The best order of 7 unequal ions on a ring

7 classical particles move on a circle of radius 1: 1 of kind A (charge q = 3), 2 of kind B (charge q = 4), 3 of kind C (charge q = 6) and 1 of kind D (charge q = 9). A pair at chord distance r adds qq′/r. Find the order in the ground state, and enclose its energy E₀.

Bounds, including the cost of other orders, are rounded outwards (lower ones down, upper ones up), and the closest rival's energy down and its slack up. Percentages come from the printed bounds.

Clusters first. Each pair is best off diametrically opposite, which gives AB 2 × 6, AC 3 × 9, AD 1 × 13.5, BB 1 × 8, BC 6 × 12, BD 2 × 18, CC 3 × 18, CD 3 × 27. So E₀ ≥ 303.5. The sum of a triple's three such pair energies has the minimum (certified as below) ABB 23.051 (×1), ABC 30.938 (×6), ABD 42.503 (×2), ACC 41.122 (×3), ACD 56.052 (×3), BBC 36.823 (×3), BBD 50.162 (×1), BCC 48.317 (×6), BCD 65.133 (×6), CCC 62.354 (×1), CCD 82.851 (×3). Each pair lies in 5 triples, and dividing the total by 5 gives E₀ ≥ 347.48. The 35 clusters of 4, divided by 10, give 382.20. The 21 clusters of 5, divided by 10, give 411.12.

In a fixed cyclic order a pair's angle θ stays between 0 and 2π, and with r = 2 sin(θ/2) its energy has a second derivative of at least (1/8)qq′. Under shifts δ with Σqδ = 0, the pairs' Taylor terms ½ × (1/8)qq′(δ − δ′)² add up to (19/8)Σqδ², as Σq = 38. So trial angles with net torques G (per radian) bound their whole order by E ≥ E_trial − Σ (2/19)G²/q. Take ACCBCBD at 0, 45.6, 101.55, 150.56, 199.49, 248.91, 306.63 degrees. For each later particle, a row gives the distance, the pair energy and the torque on that particle, each calculated from the angles.
A₁ | 0.775, 23.2248723, 27.62489 | 1.5493, 11.6178706, 4.74187 | 1.9344, 6.2036079, 0.8149 | 1.9711, 9.1317637, −0.78415 | 1.6491, 7.2765129, −2.4963 | 0.8982, 30.0611176, −29.90444
C₂ | 0.9382, 38.3724734, 36.12208 | 1.5863, 15.1297224, 5.80892 | 1.9483, 18.4775774, 2.14229 | 1.9588, 12.2526274, −1.26368 | 1.5205, 35.5152914, −15.1745
C₃ | 0.8295, 28.9315122, 31.73487 | 1.5087, 23.8610977, 10.38204 | 1.9194, 12.5038129, 1.83055 | 1.9523, 27.6598346, −3.07615
B₄ | 0.8283, 28.9758975, 31.84243 | 1.5134, 10.5720835, 4.56682 | 1.9565, 18.3997451, 1.94962
C₅ | 0.8361, 28.7063737, 31.19173 | 1.6092, 33.5577571, 12.38402
B₆ | 0.9653, 37.292477, 33.83341
particle | G | slack
A₁ | 0.00323 | 3.7×10⁻⁷
C₂ | −0.01022 | 1.8×10⁻⁶
C₃ | −0.00736 | 9.5×10⁻⁷
B₄ | −0.00018 | 8.5×10⁻¹⁰
C₅ | 0.00686 | 8.3×10⁻⁷
B₆ | −0.00429 | 4.8×10⁻⁷
D₇ | 0.01196 | 1.7×10⁻⁶
The rows' pair energies sum to 87.515745 + 119.747692 + 92.9562574 + 57.9477261 + 62.2641308 + 37.292477. The minimum for ACCBCBD is therefore in [457.724022, 457.724029].

trial for ACCBCBD | lower | upper | gap/E₀
equal spacing | 443 | 460 | 3.7%
equilibrium rounded to 5° | 456.2 | 458.0 | 0.39%
equilibrium rounded to 1° | 457.51 | 457.75 | 0.052%
equilibrium rounded to 0.1° | 457.7223 | 457.7243 | 0.00044%
Measured from the final upper bound, the cluster bounds leave 34%, 24%, 16% and 10%.

The closest rival, ACBCCBD, taken at 0, 45.38, 94.25, 143.25, 199.28, 248.93, 306.72, has the torques 0.0055, 0.0071, −0.0143, 0.0219, −0.0066, −0.0022, −0.0114, so it can't go below its energy less its slack, 457.72833 − 0.00002 = 457.72831. Certifying all 30 orders (up to rotation and reflection) at their equilibria, in interval arithmetic, took 0.06 s. The table has the lowest 14 and the highest two.
rank | order | spacings, each to the nearest degree | E, at least
1 | ACCBCBD | 46, 56, 49, 49, 49, 58, 53 | 457.724027
2 | ACBCCBD | 45, 49, 49, 56, 50, 58, 53 | 457.72833
3 | ACCCBBD | 46, 56, 56, 49, 43, 57, 53 | 457.8141
4 | ACBDBCC | 45, 49, 58, 58, 50, 56, 45 | 457.8214
5 | ABCCCBD | 39, 49, 56, 56, 50, 58, 53 | 457.871
6 | ACBCBCD | 45, 49, 49, 49, 49, 65, 53 | 457.918
7 | ABDBCCC | 39, 57, 58, 50, 56, 56, 45 | 457.961
8 | ACBCBDC | 45, 49, 49, 49, 58, 65, 45 | 458.004
9 | ACBCDBC | 45, 49, 49, 65, 58, 49, 45 | 458.023
10 | ACCBBCD | 46, 56, 49, 42, 49, 65, 53 | 458.036
11 | ABCCBCD | 39, 49, 56, 49, 49, 65, 53 | 458.040
12 | ACCBBDC | 45, 56, 49, 43, 57, 65, 45 | 458.067
13 | ACBBCCD | 45, 48, 42, 49, 57, 66, 53 | 458.095
14 | ABCBCCD | 39, 48, 49, 49, 57, 66, 53 | 458.096
29 | ABBCDCC | 38, 42, 49, 65, 66, 56, 44 | 458.638
30 | ABCCDCB | 38, 48, 56, 66, 65, 49, 38 | 458.714
The first equilibrium's energy is at most 457.724028. So 457.724027 ≤ E₀ ≤ 457.724028, and the ground state is ACCBCBD. Any inequivalent order costs at least 0.0043 more, about 0.00094% of E₀.